Casimir bounds for Cr₈Mn as a centred cube

Sites 1…8 are Cr³⁺ (s = 3/2); site 9 is Mn²⁺ (s = 5/2). H = Σ J Sᵢ·Sⱼ over 20 bonds (model values, cm⁻¹):
J = 20 on 1–2, 1–4, 1–6, 2–3, 2–7, 3–4, 3–8, 4–5, 5–6, 5–8, 6–7, 7–8
J = 8 on 1–9, 2–9, 3–9, 4–9, 5–9, 6–9, 7–9, 8–9
Bound E₀, the lowest of its 393,216 energies, by splitting H into solvable pieces.

Bounds are rounded outwards (lower ones down, upper ones up). Gaps, the slack and its shares come from the printed numbers.

If H is a sum of pieces, E₀ is at least the sum of their lowest eigenvalues. S(A) sums the spins on the sites A, so S(A)² = Σ s(s+1) + 2Σ Sᵢ·Sⱼ. Two such spins of sizes a and b, coupled to c (written a ⊗ b → c), have S(A)·S(B) = [c(c+1) − a(a+1) − b(b+1)]/2. Images are under the 48 symmetries generated by (1 2)(3 4)(5 8)(6 7), (1 2)(3 6)(4 7)(5 8) and (1 4 3 2)(5 8 7 6).

Minimizing each bond, E₀ ≥ −12×20×(3/2)×(3/2 + 1) − 8×8×(3/2)×(5/2 + 1) = −1236. That would need S₉·S(1…8) = −8×5.25 = −42, below its minimum −32.5.

A star is a site with some of its neighbours. A linear program shares the couplings among stars:
  8 S₁·S(2,4,6,9) ≥ −8×(3/2)×(7 + 1) = −96 [8 images]
  2 S₁·S(2,4,6) ≥ −2×(3/2)×(9/2 + 1) = −16.5 [8 images]
Pairs in several pieces get their full J: 2×8 + 2×2 = 20 on 1–2 (and pairs equivalent by symmetry). So E₀ ≥ −8×96 − 8×16.5 = −900. No weights do better: ⟨Sᵢ·Sⱼ⟩ = −2.75 on 1–2, 1–4, 1–6, 2–3, 2–7, 3–4, 3–8, 4–5, 5–6, 5–8, 6–7, 7–8; −3.75 on 1–9, 2–9, 3–9, 4–9, 5–9, 6–9, 7–9, 8–9 obeys all such inequalities at this energy. But it makes S(1,2,9)² = 16.25 + 2×(−2.75 − 2×3.75) = −4.25, below its minimum 0.75.

Adding triangles:
  (26/3) S₁·S(2,4,6) ≥ −(26/3)×(3/2)×(9/2 + 1) = −143/2 [8 images]
  (4/3) S(1,2,9)² ≥ (4/3)×(1/2)×(3/2) = 1 [12 images]
Pairs in several pieces get their full J: 2×26/3 + 8/3 = 20 on 1–2; 3×8/3 = 8 on 1–9 (and pairs equivalent by symmetry). Subtract the squares' s(s+1) terms, 32×(15/4) + 16×(35/4) = 260. So E₀ ≥ −8×143/2 + 12×1 − 260 = −820. Bicliques such as S(1,3)·S(2,4,9) gain nothing.

S(A)², S(B)² and S(A)·S(B) commute, so mixed pieces are solvable too, bonded or not:
  8 S₉·S(1…8) + 7.25 S(1…8)² is least at 5/2 ⊗ 1 → 3/2: 8×(−3.5) + 7.25×2 = −13.5
  −7.25 S₁·S(3,5,7,8) + 1.375 S(3,5,7,8)² is least at 3/2 ⊗ 3 → 9/2: −7.25×4.5 + 1.375×12 = −16.125 [8 images]
  −5.5 S₁·S₃ ≥ −5.5×(3/2)×(3/2) = −12.375; likewise S₁·S₅, S₁·S₇, S₂·S₄, S₂·S₆, S₂·S₈, S₃·S₅, S₃·S₇, S₄·S₆, S₄·S₈, S₅·S₇ and S₆·S₈
Pairs in several pieces get their full J: 14.5 + 2×2.75 = 20 on 1–2; 14.5 + 2×2.75 − 5.5 − 2×7.25 = 0 on 1–3; 14.5 − 2×7.25 = 0 on 1–8 (and pairs equivalent by symmetry). Subtract the squares' s(s+1) terms, 102×3.75 = 382.5. So E₀ ≥ −13.5 − 8×16.125 − 12×12.375 − 382.5 = −673.5.

Any state's mean energy bounds E₀ from above. A collinear state with 2, 4, 6, 8 down frustrates 1–9, 3–9, 5–9, 7–9 and gives −12×45 − 4×30 + 4×30 = −540. In a coupled state Sᵢ acts as gᵢS(A) (projection theorem), with g = 1 at first. Joining A to B adds the energy K times the product S(A)·S(B), where K = Σ J gᵢgⱼ over the bonds between them:
  Align S(1,3,5,7) to 6: g = 1/4.
  Align S(2,4,6,8) to 6: g = 1/4.
  S(1,3,5,7) with S(2,4,6,8), 6 ⊗ 6 → 1: product (2 − 42 − 42)/2 = −41, K = 12×20×(1/4)×(1/4) = 15, energy −615; g scales by 1/2 and 1/2.
  S(1…8) with S₉, 1 ⊗ 5/2 → 3/2: product (3.75 − 2 − 8.75)/2 = −3.5, K = 8×8×(1/8) = 8, energy −28.
So E₀ ≤ −615 − 28 = −643, with S = 3/2.

method | certified E₀ | relative gap to −659.31
20 bonds | ≥ −1236.00 | 87%
+ 335 stars | ≥ −900.00 | 37%
+ 12 triangles | ≥ −820.00 | 24%
+ 50 bicliques | ≥ −820.00 | 24%
21 pieces as above | ≥ −673.50 | 2.2%
SDP, ⟨O†O⟩ ≥ 0 for O linear in the spins (4 moments, <0.1 s) | ≥ −918.67 | 39%
SDP, O quadratic (38 moments, <0.1 s) | ≥ −661.72 | 0.37%
collinear | ≤ −540.00 | 18%
coupled | ≤ −643.00 | 2.5%
matrix-product state (80 multiplets kept, S = 3/2, 1 s) | ≤ −659.31 | 0

Uncertified ⟨Sᵢ·Sⱼ⟩, averaged over images, in the matrix-product state (coupled state in brackets): −2.63 (−2.56) on 1–2, −0.44 (−0.44) on 1–9. The last split's slack, −659.31 + 673.5 = 14.19, divides among its pieces by how far their means in that state (from unrounded correlations) exceed their minima:
piece | mean | minimum | share with images
−7.25 S₁·S(3,5,7,8) + 1.375 S(3,5,7,8)² | −15.065 | −16.125 | 60%
−5.5 S₁·S₃ | −11.90 | −12.375 | 40%
8 S₉·S(1…8) + 7.25 S(1…8)² | −13.4998 | −13.5 | <0.5%